Consistent marginals for the spin-3/2 XXZ chain with rhombic anisotropy

Each site n ∈ ℤ has a spin Sₙ of length 3/2 (ħ = 1), and

H = Σₙ [SˣₙSˣₙ₊₁ + SʸₙSʸₙ₊₁ + 2 SᶻₙSᶻₙ₊₁ − 0.5 [(Sˣₙ)² − (Sʸₙ)²]].

Bound the ground-state energy per site, e, by requiring a cluster's density matrix to look translation invariant.

Gaps and percentages come from the printed, rounded numbers, unless stated otherwise.

On S₁S₂S₃, sharing each term equally among its copies gives

K = (1/2) (Sˣ₁Sˣ₂ + Sʸ₁Sʸ₂ + Sˣ₂Sˣ₃ + Sʸ₂Sʸ₃) + Sᶻ₁Sᶻ₂ + Sᶻ₂Sᶻ₃ − (1/6) [(Sˣ₁)² − (Sʸ₁)² + (Sˣ₂)² − (Sʸ₂)² + (Sˣ₃)² − (Sʸ₃)²],

whose translates add up to H. The sectors of K begin at −4.9307 for even parity of the number of steps down from all spins up and −4.9307 for odd. So e ≥ −4.9307 (bounds are verified and rounded outwards). Averaged over translations, the true state has the same reduced density matrix (marginal) on S₁S₂ and S₂S₃, and minimizing ⟨K⟩ under that condition raises the bound to −4.8596. To see what matters, each row below requires one more operator to have the same mean on all its copies in the cluster. Each was picked for its gain and simplicity, from up to 13 tried at that step.

operator | copies' means in the previous optimal density matrix | e ≥ | part of the full gain so far | lost if only this row is dropped (from unrounded values)
(Sᶻₙ)² | 2.09, 2.01, 2.09 | −4.8952 | 50% | 17%
(Sˣₙ)² − (Sʸₙ)² | 0.57, 0.26, 0.57 | −4.8614 | 97% | 0.2%
(Sᶻₙ)²(Sˣₙ₊₁)² | 1.983, 1.995 | −4.8611 | 98% | 0.7%
(Sˣₙ)²(Sᶻₙ₊₁)² | 1.996, 1.981 | −4.8606 | 99% | 0.7%

The multipliers of these conditions add terms that cancel between translates. Rounded, they give the certificate

K′ = 0.5 (Sˣ₁Sˣ₂ + Sʸ₁Sʸ₂) + 0.5 (Sˣ₂Sˣ₃ + Sʸ₂Sʸ₃) + Sᶻ₁Sᶻ₂ + Sᶻ₂Sᶻ₃ − 0.14 [(Sˣ₁)² − (Sʸ₁)²] − 0.22 [(Sˣ₂)² − (Sʸ₂)²] − 0.14 [(Sˣ₃)² − (Sʸ₃)²] + 0.62 (Sᶻ₁)² − 1.24 (Sᶻ₂)² + 0.62 (Sᶻ₃)² − 0.06 (Sᶻ₁)²(Sˣ₂)² + 0.06 (Sᶻ₂)²(Sˣ₃)² + 0.06 (Sˣ₁)²(Sᶻ₂)² − 0.06 (Sˣ₂)²(Sᶻ₃)².

The sectors of K′ begin at −4.8625 for even parity and −4.8625 for odd. So e ≥ −4.8625. The last row's −4.8606 uses the multipliers before rounding, and the full −4.8596 uses all the conditions, in separate certificates.

Matrix-product states of bond dimension χ give e ≤ −4.796 (χ = 2) and −4.805 (χ = 4 to 32). The best product state found has −4.562, so the correlation energy is about 0.243. The table's three lower bounds impose no condition, equal means for the terms of H, and equal marginals. The gap from the third to −4.805 is given relative to the correlation energy.

cluster | states | no condition | terms of H | marginals | gap | time
S₁S₂ | 16 | −5.430 | −5.430 | −5.430 | 257% | 0.4 s
S₁S₂S₃ | 64 | −4.9307 | −4.921 | −4.8596 | 22% | 0.04 s
S₁…S₄ | 256 | −4.900 | −4.833 | −4.829 | 9.9% | 0.9 s

Hence −4.829 ≤ e ≤ −4.805. The lower bound comes from the marginals on S₁…S₄, by a separate certificate that is not printed. On S₁…S₄, operators outside H close 14% of the gap left at −4.833.

uncertified mean | optimum on 3 spins | on 4 | trial state
SˣₙSˣₙ₊₁ + SʸₙSʸₙ₊₁ | −0.725 | −0.623 | −0.512
SᶻₙSᶻₙ₊₁ | −1.969 | −2.020 | −2.075
(Sˣₙ)² − (Sʸₙ)² | 0.392 | 0.330 | 0.287
(Sᶻₙ)² | 2.051 | 2.089 | 2.130
(Sᶻₙ)²(Sˣₙ₊₁)² | 1.987 | 1.976 | 1.969
(Sˣₙ)²(Sᶻₙ₊₁)² | 1.987 | 1.976 | 1.969

The optimum has entropy 1.00 bits on S₁S₂S₃ but 1.47 on S₁S₂, a drop that no translation-invariant state can have. On S₁…S₄ the drop is 1.4 bits.

With coefficient g on O = (Sˣₙ)² − (Sʸₙ)², equal marginals within S₁S₂S₃ and freshly optimized trial states with χ ≤ 16 give:

g | e ≥ | e ≤ | product state | gap | ⟨O⟩ at the optimum | in the trial state
−0.25 | −4.784 | −4.752 | −4.516 | 14% | 0.220 | 0.143
−0.5 | −4.8596 | −4.805 | −4.562 | 22% | 0.392 | 0.287
−0.75 | −4.981 | −4.895 | −4.640 | 34% | 0.577 | 0.433
−1 | −5.149 | −5.022 | −4.748 | 46% | 0.766 | 0.584
−1.5 | −5.621 | −5.394 | −5.053 | 67% | 1.109 | 0.914